Entropy of a five-state model with exclusions on the square lattice

Each site of the infinite square lattice is in one of the states a, b, c, d, e. Nearest neighbours may not form the pairs ce, dd, de or ee, in either order. All allowed configurations have weight 1. Bound κ = lim Z^(1/N), where Z sums these weights on a rectangle of N sites with free boundaries. The entropy per site is ln κ.

Bounds are rounded outwards (lower ones down, upper ones up), and the gaps between them come from the printed numbers.

Let λₙ and μₙ be the growth factors of Z per row on an open strip and on a cylinder, with rows of n sites. Building Z column by column instead uses a matrix S that is symmetric, because the weights are mirror symmetric. Rayleigh's principle for S, with half of a strip as trial vector, gives κ^(n−m) ≥ λₙ/λₘ for odd m < n, and tr Sⁿ gives κⁿ ≤ μₙ for even n (Calkin–Wilf).

Each growth factor is the top eigenvalue of a transfer matrix T. Rows equivalent under spatial symmetry or exchanging a with b form one class, as do those joined by a slash, which continue alike. Entry (i, j) sums the weights of all rows of class j that can follow one of class i. Rows that are forbidden, or that nothing can follow, are left out.

Strip of 1, on a, c, d, e: T = [2 1 1 1; 2 1 1 0; 2 1 0 0; 2 0 0 0] has the characteristic factor x⁴ − 3x³ − 5x² + 2x + 2, so λ₁ ≈ 4.0766.
Strip of 2, on aa/ab, ac, ad, ae, cc, cd: T = [4 4 4 4 1 2; 4 4 4 2 1 2; 4 4 2 2 1 1; 4 2 2 2 0 0; 4 4 4 0 1 2; 4 4 2 0 1 1] maps (27, 25, 21, 15, 23, 19) to (413, 383, 322, 230, 353, 292), so 413/27 ≤ λ₂ ≤ 292/19. Numerically, λ₂ ≈ 15.322. Closing it changes nothing, so μ₂ = λ₂.
Cylinder of 3, on aaa/aab, aac/abc, aad/abd, aae/abe, acc, acd, ccc, ccd: T = [8 12 12 12 6 12 1 3; 8 12 12 8 6 12 1 3; 8 12 8 8 6 8 1 2; 8 8 8 8 2 4 0 0; 8 12 12 4 6 12 1 3; 8 12 8 4 6 8 1 2; 8 12 12 0 6 12 1 3; 8 12 8 0 6 8 1 2] maps (46, 44, 38, 27, 42, 36, 40, 34) to (2502, 2394, 2064, 1468, 2286, 1956, 2178, 1848), so 2064/38 ≤ μ₃ ≤ 2178/40. Numerically, μ₃ ≈ 54.375.

Each eigenvalue lies between a Rayleigh quotient and the largest ratio (Tv)ᵢ/vᵢ of a positive vector (Collatz–Wielandt), and what follows uses those enclosures unrounded, or the exact values. The table takes the best m, and gives the least gap so far in ln κ over the entropy, Δ ≈ 1.33 per site. The time at n = 5 includes finding μ₅.
n | m | κ ≥ | κ ≤ | gap/Δ | time
2 | 1 | 3.7584 | 3.9144 | 3.1% | <0.01 s
3 | 1 | 3.7801 | – | 2.6% | <0.01 s
4 | 3 | 3.7991 | 3.8025 | 0.067% | 0.02 s
5 | 3 | 3.7994 | – | 0.061% | 0.09 s
6 | 5 | 3.79979 | 3.79993 | 0.0028% | 0.6 s
7 | 5 | 3.79979 | – | 0.0028% | 0.6 s
8 | 7 | 3.7998037 | 3.7998109 | 0.00014% | 19 s

Parity matters here: λ₃/λ₂ = 3.8020 exceeds κ and μ₃^(1/3) = 3.788 is below κ. The trial vector may also weight the states a, b, c, d, e along each side of the strip: (12, 12, 11, 10, 7) lifts √(λ₃/λ₁) from 3.78015 to 3.79922, and (12, 7, 9, 8, 6) lifts √(λ₅/λ₃) from 3.799491 to 3.799797.

Altogether 1.3349494 ≤ ln κ ≤ 1.3349514. With activities exp(∓0.005) for state c, μ₈ gives κ ≤ 3.7952307 and κ ≤ 3.8044182. By convexity, with κ ≥ 3.7998037, its share ρ of the sites obeys 0.2408 ≤ ρ ≤ 0.2428.